Sharing out the kinetic energy in HeH₄⁵⁺ as a piece of the face-centred cubic lattice

Nuclei 1–5, of charges 1, 1, 1, 2, 1, are fixed at (0,0,0), (0,1,1), (0,2,0), (1,1,2) and (2,2,2), in units of 1/√2. An electron in ℝ³, at distances r₁, …, r₅ from them, has H = −½Δ − 1/r₁ − 1/r₂ − 1/r₃ − 2/r₄ − 1/r₅ in atomic units. How well do fragments of fewer than 5 nuclei bound its ground energy E from below?

Bounds are rounded outwards (lower ones down, upper ones up). Gaps, and the percentages of them closed, come from the printed bounds.

The point group is C₁, and no two sites are equivalent. The distances are
site | to 1 | to 2 | to 3 | to 4 | to 5
1 | 0 | 1 | 1.41 | 1.73 | 2.45
2 | 1 | 0 | 1 | 1 | 1.73
3 | 1.41 | 1 | 0 | 1.73 | 2
4 | 1.73 | 1 | 1.73 | 0 | 1
5 | 2.45 | 1.73 | 2 | 1 | 0

If H is an average of Hamiltonians with charges on fewer sites, E is at least the average of their ground energies, since H's ground state is a trial state for each of these fragments. Single atoms do best with charge 6 each and the weights 1/6, 1/6, 1/6, 1/3 and 1/6, which gives E ≥ −18. For more sites, a search with linear programs picks weights, and charges in steps of 0.5. Beyond pairs it skips some sets of sites, favouring the most spread out. Pairs are certified in spheroidal coordinates, larger fragments by Birman–Schwinger.

With nearest-neighbour pairs:
−½Δ − 4/r₁ − 2/r₂ (sites 1 apart) ≥ −10.049, weight 1/4
−½Δ − 2/r₂ − 4/r₃ (sites 1 apart) ≥ −10.049, weight 1/4
−½Δ − 4/r₄ − 2/r₅ (sites 1 apart) ≥ −10.049, weight 1/2
The charges add up: (1/4)(4) = 1 on {1}; (1/4)(2) + (1/4)(2) = 1 on {2}; (1/4)(4) = 1 on {3}; (1/2)(4) = 2 on {4}; (1/2)(2) = 1 on {5}. So E ≥ −(1/4)(10.049) − (1/4)(10.049) − (1/2)(10.049) ≥ −10.049.

With all pairs:
−½Δ − 3/r₁ − 3/r₄ (sites 1.73 apart) ≥ −6.425, weight 1/3
−½Δ − 3/r₂ − 3/r₅ (sites 1.73 apart) ≥ −6.425, weight 1/3
−½Δ − 3/r₃ − 3/r₄ (sites 1.73 apart) ≥ −6.425, weight 1/3
The charges add up: (1/3)(3) = 1 on {1}; (1/3)(3) = 1 on {2}; (1/3)(3) = 1 on {3}; (1/3)(3) + (1/3)(3) = 2 on {4}; (1/3)(3) = 1 on {5}. So E ≥ −(1/3)(6.425) − (1/3)(6.425) − (1/3)(6.425) ≥ −6.425.

With triples:
−½Δ − 1.5/r₁ − 1.5/r₂ − 2/r₄ (sites 1, 1.73, 1 apart) ≥ −4.817, weight 2/7
−½Δ − 1.5/r₁ − 2/r₂ − 2.5/r₄ ≥ −6.504, weight 3/35
−½Δ − 2/r₁ − 2/r₂ − 2.5/r₄ ≥ −6.943, weight 1/7
−½Δ − 1.5/r₁ − 2/r₂ − 2.5/r₅ (sites 1, 2.45, 1.73 apart) ≥ −5.169, weight 2/35
−½Δ − 2.5/r₁ − 2/r₄ − 2/r₅ (sites 1.73, 2.45, 1 apart) ≥ −5.722, weight 1/35
−½Δ − 2.5/r₃ − 2/r₄ − 2/r₅ (sites 1.73, 2, 1 apart) ≥ −5.889, weight 2/5
The charges add up: (2/7)(1.5) + (3/35)(1.5) + (1/7)(2) + (2/35)(1.5) + (1/35)(2.5) = 1 on {1}; (2/7)(1.5) + (3/35)(2) + (1/7)(2) + (2/35)(2) = 1 on {2}; (2/5)(2.5) = 1 on {3}; (2/7)(2) + (3/35)(2.5) + (1/7)(2.5) + (1/35)(2) + (2/5)(2) = 2 on {4}; (2/35)(2.5) + (1/35)(2) + (2/5)(2) = 1 on {5}. So E ≥ −(2/7)(4.817) − (3/35)(6.504) − (1/7)(6.943) − (2/35)(5.169) − (1/35)(5.722) − (2/5)(5.889) ≥ −5.741.

With quadruples:
−½Δ − 1.5/r₁ − 1.5/r₂ − 2/r₄ − 1.5/r₅ (sites 1, 1.73, 2.45, 1, 1.73, 1 apart) ≥ −6.050, weight 1/3
−½Δ − 1.5/r₁ − 1.5/r₃ − 2/r₄ − 0.5/r₅ (sites 1.41, 1.73, 2.45, 1.73, 2, 1 apart) ≥ −4.390, weight 1/3
−½Δ − 1.5/r₂ − 1.5/r₃ − 2/r₄ − 1/r₅ (sites 1, 1, 1.73, 1.73, 2, 1 apart) ≥ −5.627, weight 1/3
The charges add up: (1/3)(1.5) + (1/3)(1.5) = 1 on {1}; (1/3)(1.5) + (1/3)(1.5) = 1 on {2}; (1/3)(1.5) + (1/3)(1.5) = 1 on {3}; (1/3)(2) + (1/3)(2) + (1/3)(2) = 2 on {4}; (1/3)(1.5) + (1/3)(0.5) + (1/3)(1) = 1 on {5}. So E ≥ −(1/3)(6.050) − (1/3)(4.390) − (1/3)(5.627) ≥ −5.356.

All 5 nuclei together, with 8 Sturmian shells each, give −5.292 ≤ E ≤ −5.251 in 1.7 s. Gaps are measured from −5.251.
fragments | site sets tried | lower | gap/(−E) | previous gap closed | added time
atoms | 5 | −18 | 243% | – | –
nearest-neighbour pairs | 4 | −10.049 | 91% | 62% | 0.3 s
all pairs | 10 | −6.425 | 22% | 76% | 0.3 s
triples | 7 | −5.741 | 9.3% | 58% | 17 s
quadruples | 4 | −5.356 | 2.0% | 79% | 29 s

By weight, the chosen pairs are 1.73 apart, against 1.51 over all 10 pairs. Searching again without one pair takes −6.425 to −6.911 for {3,4}, −6.796 for {1,4} and −6.796 for {2,5}. The pair bound lets each fragment choose its own state, with these uncertified moments:
state | ⟨−½Δ⟩ | ⟨1/r⟩ at 1 | ⟨1/r⟩ at 2 | ⟨1/r⟩ at 3 | ⟨1/r⟩ at 4 | ⟨1/r⟩ at 5
{1,4}, charges 3, 3 | 4.00 | 1.74 | – | – | 1.74 | –
{2,5}, charges 3, 3 | 4.00 | – | 1.74 | – | – | 1.74
{3,4}, charges 3, 3 | 4.00 | – | – | 1.74 | 1.74 | –
all 5 | 2.1 | 0.686 | 1.23 | 0.711 | 1.90 | 0.937
On average they pay 4.00 of kinetic energy for 10.4 of attraction, where the real state pays 2.1 for 7.4.

The nuclei repel by at least 10.50, so the −10.049 from nearest-neighbour pairs, unlike the atoms' bound, puts this geometry above −2, the energy of He⁺ and 4 distant bare nuclei.